14 strictly correlated electrons in a harmonic dot

In the continuous plane, 14 electrons have the angle-averaged density ρ of oscillator orbitals of unit length. By radial nodes and angular momentum, the occupations are 2 in (0, 0), 4 in (0, 1), 2 in (1, 0), 4 in (0, 2) and 2 in (1, 1). Pairs at distance d repel with w = 1/d. V is the least mean repulsion of any plan, a joint distribution of the 14 positions with density ρ.

Bounds on V and on integrals are rounded outwards (lower ones down, upper ones up), and percentages come from the printed numbers unless stated otherwise. The tangent's constant term is rounded down.

For a closed-form bound, project each position stereographically to a unit vector X in three dimensions, with r = 1.2 on the equator. Then 1/d = cc′/|X − X′| for c² = 2.4/(1.44 + r²). By its tangent in |X − X′|² near 1.45², 1/|X − X′| is at least 0.7064 + 0.328 X·X′. The pair sums are squares of Σc and ΣcX less self-terms, and a mean square is at least the squared mean. With ∫ρc ≥ 11.86, ∫ρc² ≤ 10.67 and |∫ρcX| ≥ 0.24, this gives V ≥ ½[0.7064(11.86² − 10.67) + 0.328(0.24² − 10.67)] ≥ 44.1.

Upper bounds. The mean number N(r) within r is 1, 2, … at r = 0.502, 0.717, 0.891, 1.04, 1.19, 1.32, 1.45, 1.58, 1.72, 1.85, 2.01, 2.19, 2.44. Cut ρ into 2800 thin annuli of equal weight, deal them into 200 equally likely configurations, optimize each one's angles and rotate it at random. Placing electrons at N(r) = t, 1 + t, 2 + t, … for 0 < t < 1 gives V ≤ 50.829, the zigzag t, 2 − t, 2 + t, 4 − t, 4 + t, … gives 50.735, and annealing the deal gives 50.699 (13 s).

Lower bounds. Suppose w ≥ g = u(r) + u(r′) + Σ_{l≤L} K_l(r, r′) cos lθ at all radii and mutual angles θ, where each kernel K_l is positive semidefinite. Summed over all pairs and self-pairs, its term is a sum of squared multipole moments, which average at least those of ρ (zero for l > 0). So V ≥ 13∫ρu + ½∬ρρK₀ − ½Σ∫ρK_l(r, r). A semidefinite program finds g in 20 radial splines, and interval arithmetic checks it everywhere, lowering it slightly where needed. Gaps to the best plan are relative to its repulsion:
L | unknowns | V ≥ | gap | time | g at r = r′ = 1.5
0 | 210 | 34.777 | 31% | 5 s | 0.333
1 | 420 | 44.556 | 12% | 7 s | 0.470 + 0.204 cos θ
2 | 630 | 48.215 | 4.9% | 9 s | 0.551 + 0.322 cos θ + 0.104 cos 2θ
3 | 840 | 49.732 | 1.9% | 10 s | 0.605 + 0.402 cos θ + 0.169 cos 2θ + 0.057 cos 3θ
4 | 1050 | 50.356 | 0.68% | 13 s | 0.641 + 0.458 cos θ + 0.213 cos 2θ + 0.093 cos 3θ + 0.031 cos 4θ
6 | 1470 | 50.648 | 0.10% | 18 s | 0.679 + 0.521 cos θ + 0.265 cos 2θ + 0.135 cos 3θ + 0.063 cos 4θ + 0.025 cos 5θ + 0.006 cos 6θ
8 | 1890 | 50.653 | 0.091% | 20 s | 0.683 + 0.528 cos θ + 0.271 cos 2θ + 0.140 cos 3θ + 0.068 cos 4θ + 0.029 cos 5θ + 0.009 cos 6θ + 0.002 cos 7θ
Terms of g under 0.0005 in size are left out.

So 50.653 ≤ V ≤ 50.699. What follows is uncertified. In the best plan, multipole fluctuations account for 5% of the unrounded gap (l = 0), 6% (l = 1), 9% (l = 2), 6% (l = 3), 4% (l = 4) and 3% (l = 5). The rest is any other l, w − g on the plan's pairs, and discretization.

The bound's derivative approximates the Kantorovich potential v = δV/δρ; a trap −v would balance the repulsion. The last three columns are averages over the best plan, for an electron at r and for the count within r:
r | N(r) | ρ | v − v(2.9) | r² × outward force | distance to nearest neighbour | count's variance
0.22 | 0.19 | 1.3 | 5.89 | 0.03 | 0.88 | 0.2
0.39 | 0.61 | 1.3 | 5.75 | 0.17 | 0.89 | 0.2
0.72 | 2.01 | 1.2 | 5.27 | 0.94 | 0.90 | 0.6
0.96 | 3.44 | 1.1 | 4.78 | 2.07 | 0.96 | 0.2
1.2 | 5.09 | 0.96 | 4.18 | 3.84 | 1.0 | 0.7
1.4 | 6.58 | 0.87 | 3.62 | 5.69 | 0.99 | 0.5
1.5 | 7.35 | 0.82 | 3.33 | 6.79 | 1.0 | 0.2
1.7 | 8.88 | 0.70 | 2.73 | 8.53 | 1.1 | 1.2
1.9 | 10.31 | 0.56 | 2.16 | 10.00 | 1.1 | 1.0
2.2 | 12.05 | 0.34 | 1.38 | 11.71 | 1.3 | 0.9
2.6 | 13.39 | 0.13 | 0.517 | 12.77 | 1.5 | 0.6
2.9 | 13.80 | 0.045 | 0 | 13.15 | 1.7 | 0.2

How closely the rounded series for g follow w at r = r′ = 1.5 (rounded and not yet lowered, they can slightly exceed it):
θ | w | L = 1 | L = 2 | L = 4 | L = 8
15° | 2.554 | 0.667 | 0.952 | 1.349 | 1.568
30° | 1.288 | 0.647 | 0.882 | 1.129 | 1.206
45° | 0.871 | 0.614 | 0.779 | 0.868 | 0.870
60° | 0.667 | 0.572 | 0.660 | 0.655 | 0.662
75° | 0.548 | 0.523 | 0.544 | 0.525 | 0.546
90° | 0.471 | 0.470 | 0.447 | 0.459 | 0.471
105° | 0.420 | 0.417 | 0.378 | 0.419 | 0.419
120° | 0.385 | 0.368 | 0.338 | 0.383 | 0.383
150° | 0.345 | 0.293 | 0.324 | 0.335 | 0.345
180° | 0.333 | 0.266 | 0.333 | 0.334 | 0.332

Each program's dual is a relaxed pair distribution. In any plan 14 + 2⟨Σ_{i<j} cos lθ⟩ is a mean square, but these distributions need to keep it nonnegative only for l ≤ L:
l | L = 1 | L = 2 | L = 4 | L = 8 | plan
1 | 0.2 | 0.1 | 0.4 | 0.3 | 0.4
2 | −161 | 1.4 | 0.5 | 1.1 | 0.9
3 | 51 | −151 | 1.0 | 0.6 | 0.6
4 | 176 | 62 | 8 | 5 | 4
5 | −44 | 30 | −96 | 10 | 9
6 | −128 | 150 | 77 | 5 | 6